Grand potential of free fermions on the stacked Lieb lattice with two types of bond at T = 1

The infinite stacked Lieb lattice has sites A, B and C in each cell (r₁,r₂,r₃). With a bare letter meaning cell 0, the bonds of type 1 are the translates of A–B, A–B(−1,0,0), A–C, A–C(0,−1,0), B–B(0,0,1) and C–C(0,0,1); those of type 2 are the translates of A–A(0,0,1). Spinless fermions hop with the one-particle matrix h, whose elements are −1 on type 1 and −2 on type 2, with site energies 0 on A and 2 on B, C measured from the chemical potential. With Boltzmann's constant 1, bound W = 2/3 − T ln 2 − Ω, where Ω is the grand potential per site.

Bounds are rounded outwards (lower ones down, upper ones up), and the gaps between them come from the printed numbers.

Over h's eigenvalues ε, Ω = ⟨ε⟩/2 − T⟨ln 2cosh(ε/2T)⟩. So W is the mean of g(x) = ln cosh((1/2)√x) over the spectrum of x = h². As a sum of T ln(1 + x/ν²) over Matsubara frequencies ν, g has derivatives of alternating sign. The absolute entries of h map the site weights (3, 2, 2) to (20, 14, 14), at most 7 times as much, so x ≤ 49.

Summing the squares in a row of hᵏ gives the diagonal of h²ᵏ.
At A, h²: 2×2² + 4×1² = 12; h⁴: 12² + 2×4² + 8×3² + 4×2² + 4×1² = 268; h⁶: 2×44² + 4×23² + 11×8² + 8×7² + 8×5² + 4×2² + 12×1² = 7312; h⁸: 268² + 2×132² + 8×95² + 4×72² + 2×48² + 4×46² + 8×22² + 8×17² + 2×16² + 8×15² + 8×12² + 24×6² + 12×4² + 4×2² + 4×1² = 223404.
At B and C, h²: 2² + 4×1² = 8; h⁴: 8² + 2×4² + 4×3² + 2×2² + 8×1² = 148; h⁶: 28² + 4×23² + 4×8² + 4×7² + 2×6² + 18×4² + 8×1² = 3720; h⁸: 148² + 2×96² + 4×95² + 2×72² + 2×50² + 6×40² + 4×22² + 12×20² + 4×15² + 12×11² + 2×8² + 12×6² + 6×4² + 2×2² + 16×1² = 111172.

For k = 0, 1, …, the moments mₖ = ⟨xᵏ⟩ begin 1, 28/3, 188, 14752/3, 445748/3, 14751968/3, 172921920, 19034115296/3. The means of (49 − x)xᵏ begin 119/3, 808/3, 12884/3, 277100/3, 2363228, 204080672/3.

A Gauss, Radau or Lobatto rule replaces the spectrum by a few weighted nodes with the same moments up to order K, fixing none, one or both ends of x's range as nodes. The others are the roots of a polynomial that is orthogonal under the weight which vanishes at those ends. The rule integrates a Hermite interpolant of g, whose remainder has one sign, so rules with a node at 0 give lower bounds and the others upper bounds.
K = 1: Lobatto gives (17/21) g(0) + (4/21) g(49), so W ≥ 0.534.
   Gauss gives g(28/3), so W ≤ 0.881.
K = 2: Radau gives (227/423) g(0) + (196/423) g(141/7), so W ≥ 0.723.
   Radau gives 0.9397 g(808/119) + 0.06026 g(49) ≈ 0.6399 + 0.1692, so W ≤ 0.810.
K = 3: Lobatto gives 0.4648 g(0) + 0.5110 g(3221/202) + 0.02419 g(49) ≈ 0 + 0.675 + 0.068, so W ≥ 0.743.
   Gauss, from the roots of 227x² − 7116x + 23740, gives 0.7669 g(3.796) + 0.2331 g(27.55) ≈ 0.3177 + 0.4514, so W ≤ 0.770.
K = 4: Radau, from the roots of 5935x² − 260051x + 2111273, gives 0.3789 g(0) + 0.50230 g(10.762) + 0.118820 g(33.0545) ≈ 0 + 0.49429 + 0.25958, so W ≥ 0.7538.
   Radau, from the roots of 220083x² − 5641157x + 14474836, gives 0.6914 g(2.892) + 0.29663 g(22.740) + 0.01201 g(49) ≈ 0.2246 + 0.5042 + 0.0337, so W ≤ 0.7625.
K = 5: Lobatto, from the roots of x² − 37.2769x + 251.455, gives 0.3432 g(0) + 0.48346 g(8.8437) + 0.166973 g(28.4332) + 0.0063306 g(49) ≈ 0 + 0.40785 + 0.33024 + 0.01777, so W ≥ 0.7558.
   Gauss, from the roots of 2399731x³ − 131741612x² + 1687324505x − 2781216228, gives 0.5862 g(1.928) + 0.34441 g(16.461) + 0.06939 g(36.51) ≈ 0.1312 + 0.4659 + 0.1617, so W ≤ 0.7588.

Gaps are relative to the last row's midpoint, W ≈ 0.758, and some odd K are skipped.
K | W ≥ | W ≤ | gap/W
6 | 0.7570 | 0.7582 | 0.16%
7 | 0.75735 | 0.75774 | 0.051%
8 | 0.75750 | 0.75765 | 0.020%
10 | 0.757556 | 0.757576 | 0.0026%
12 | 0.7575634 | 0.7575662 | 0.00037%
14 | 0.75756449 | 0.75756490 | 5.4×10⁻⁵%
These rules and 14 exact moments took 0.4 s. The high-temperature series begins 7/6 − 47/48 + 461/270 − 1894429/483840 ≈ −2.020, with growing terms from the second on. At K = 8, knowing only x ≤ 98 gives W ≤ 0.75769, and having no ceiling W ≤ 0.75774, which multiply the gap by 1.3 and 1.6.

Now reverse the hopping's sign on the C–C(0,0,1) bonds.
At A, h²: 2×2² + 4×1² = 12; h⁴: 12² + 2×4² + 4×3² + 4×2² + 8×1² = 236; h⁶: 2×40² + 2×23² + 2×15² + 7×8² + 4×7² + 4×5² + 8×3² + 4×2² + 12×1² = 5552.
At B, h²: 2² + 4×1² = 8; h⁴: 8² + 2×4² + 4×3² + 2×2² + 8×1² = 148; h⁶: 28² + 4×23² + 4×8² + 4×7² + 2×6² + 10×4² + 8×2² + 8×1² = 3624.
At C, h²: 2² + 4×1² = 8; h⁴: 8² + 2×4² + 2×2² + 12×1² = 116; h⁶: 28² + 4×15² + 2×6² + 6×4² + 4×3² + 8×2² + 8×1² = 1928.
The moments become 1, 28/3, 500/3, 11104/3, 282932/3, 7952128/3, …, first differing at m₂. With the same K for both models, it takes K = 4 to prove that this lowers Ω, by W ≥ 0.7724 against the old bound, W ≤ 0.7625.